The Hartree–Fock weight in triplet MgN⁺, from energy moments

MgN⁺ has a bond of 2.04 Å, with z pointing from Mg to N. Ĥ is the Coulomb Hamiltonian of 6 electrons (12 more are frozen) in 8 orbitals: 5σ² 6σ² 2π² of Hartree–Fock (ROHF) in cc-pVTZ, and the 4 virtual combinations closest to the ANO-RCC-MB space. Its rounded integrals define a finite-basis problem, not the continuum one. Energies are in mEh, with totals counted from E(ROHF) = −253.729 Eh. The spin-averaged Fock levels are 5σ −1121 (88% on N), 6σ −579 (79% on N), 2π −339 (97% on N), 7σ −250 (88% on Mg), 3π −122 (97% on Mg) and 8σ 31 (79% on Mg). Percentages are uncertified weights of orbitals on atoms and, below, of vectors in excitations i → a of the ROHF determinant (only the largest are listed).

ψ is the lowest of 384 ³A₂ states (in C₂v), with energy E₀. Bound w = |⟨Φ|ψ⟩|², for the ROHF determinant Φ, from its Lanczos coefficients a_k (diagonal) and b_k, which encode its energy moments, and a sharp floor under the second level. Bounds are rounded outwards. Widths are taken from the printed bounds; other table entries, intermediate steps and diagnostics use unrounded values.

As exceptions, (V/D)², the share of the variance and the share of the slack come from the printed numbers.

The second ³A₂ level (78% 6σ → 7σ), rounded down, is β = 58. A verified Cholesky factorization of Ĥ − β plus a rank-one term proves that only ψ lies below it (this step needs the whole matrix, and is not timed below). So w is Φ's whole weight below 58. These are the heaviest excitations in ψ, each with the norm V and mean energy D of its part of ĤΦ, and the first-order weight (V/D)² (all uncertified):
excitation | coupling V | energy D | (V/D)² | weight in ψ
6σ → 7σ | 19 | 118 | 0.026 | 0.096
6σ² → 7σ² | 57 | 592 | 0.0093 | 0.030
6σ² → 7σ 8σ | 52 | 662 | 0.0062 | 0.016
6σ 2π → 7σ 3π | 48 | 840 | 0.0033 | 0.0057
6σ → 8σ | 7 | 325 | 0.00046 | 0.0040

Their V² make up 36% of the variance, b₁² = 155.45². With a₁ = 0, Cantelli's inequality gives w ≥ 58²/(58² + 155.45²) ≈ 0.122. Next, a₂ = 999.92, so the Ritz values are 499.96 ∓ √(499.96² + 155.45²) = −23.61 and 1023.53. As E₀ is below the first, averaging (Ĥ − 1023.53)² in Φ gives w ≤ (155.45² + 1023.53²)/1047.14² ≈ 0.978 (Gauss). For the other side, the pivots of the Lanczos matrix minus β start from d₁ = −58, with d₂ = 999.92 − 58 + 155.45²/58 = 1358.6. Closing the chain with a* = β + b₂²/d₂ = 58 + 619.52²/1358.6 = 340.5 makes β an eigenvalue, with the levels −102.4, 58 and 1384.9 (Gauss–Radau) and the lowest eigenvector (1, −0.6590, 0.9217). No spectrum with these moments has less weight below β (Chebyshev–Markov–Stieltjes), so w ≥ 1/(1 + 0.6590² + 0.9217²) ≈ 0.437.

Repeating this for 10 steps (0.8 ms to find a_k and b_k), the lowest levels also enclose E₀ (Lehmann, Ritz). The last column uses the uncertified w = 0.8327:
k | a_k | b_k | d_k | a* | E₀ ≥ | E₀ ≤ | w ≥ | w ≤ | width/(1 − w)
1 | 0 | 155 | −58 | −359 | −416.7 | 0 | 0.122 | 1 | 5.2
2 | 1000 | 620 | 1359 | 341 | −102.5 | −23.6 | 0.437 | 0.978 | 3.2
3 | 1634 | 1066 | 1294 | 937 | −63.7 | −30.2 | 0.623 | 0.959 | 2.0
4 | 2786 | 1623 | 1849 | 1483 | −50.8 | −33.1 | 0.727 | 0.946 | 1.3
5 | 3503 | 2053 | 2020 | 2144 | −45.9 | −34.8 | 0.778 | 0.934 | 0.93
6 | 4029 | 2192 | 1885 | 2607 | −43.9 | −36.4 | 0.802 | 0.921 | 0.71
7 | 4131 | 1610 | 1524 | 1759 | −42.8 | −38.1 | 0.817 | 0.901 | 0.50
8 | 2790 | 1267 | 1031 | 1614 | −42.3 | −39.7 | 0.825 | 0.879 | 0.32
9 | 2755 | 1463 | 1141 | 1935 | −42.1 | −40.6 | 0.828 | 0.862 | 0.20
10 | 2994 | 1435 | 1059 | 2001 | −41.98 | −41.22 | 0.830 | 0.850 | 0.12

At k = 3, 62% of the slack is in the lower bound, whose spectrum puts 0.36 at 58. The true second level has 0.12, and the heaviest excited levels have 0.12 at 58 (78% 6σ → 7σ), 0.0068 at 225 (59% 2π → 3π) and 0.014 at 448 (32% 6σ² → 7σ 8σ), uncertified. Lowering β to 8 or −22 would leave w ≥ 0.234 or 0.004. Knowing E₀ = −41.87 would give Eckart's w ≥ 58/99.87 ≈ 0.580, and Gordon's w ≤ 1/(1 + (41.87/155.45)²) ≈ 0.933, and then [0.772, 0.899] at k = 2, [0.811, 0.878] at k = 3 and [0.823, 0.862] at k = 4.

Varying Mg–N, with new orbitals each time:
Mg–N | b₁ | a₂ | b₂ | β | w ≥ (Cantelli) | w at k = 2 | w later | heaviest excitation
1.80 Å | 143 | 1169 | 652 | 77 | 0.223 | [0.599, 0.986] | [0.9036, 0.9070] at k = 12 | 5.5% 6σ → 7σ
2.04 Å | 155 | 1000 | 620 | 58 | 0.122 | [0.437, 0.978] | [0.8323, 0.8354] at k = 13 | 9.6% 6σ → 7σ
2.40 Å | 169 | 769 | 566 | 30 | 0.030 | [0.222, 0.958] | [0.6940, 0.6973] at k = 14 | 16% 6σ → 7σ
2.80 Å | 179 | 609 | 522 | 2 | 0.0001 | [0.085, 0.932] | [0.5711, 0.5755] at k = 14 | 21% 6σ → 7σ
3.30 Å | 186 | 509 | 493 | −25 | none | [0.021, 0.904] | [0.4685, 0.4720] at k = 14 | 26% 6σ → 7σ

So w falls at each step from 1.80 Å to 3.30 Å.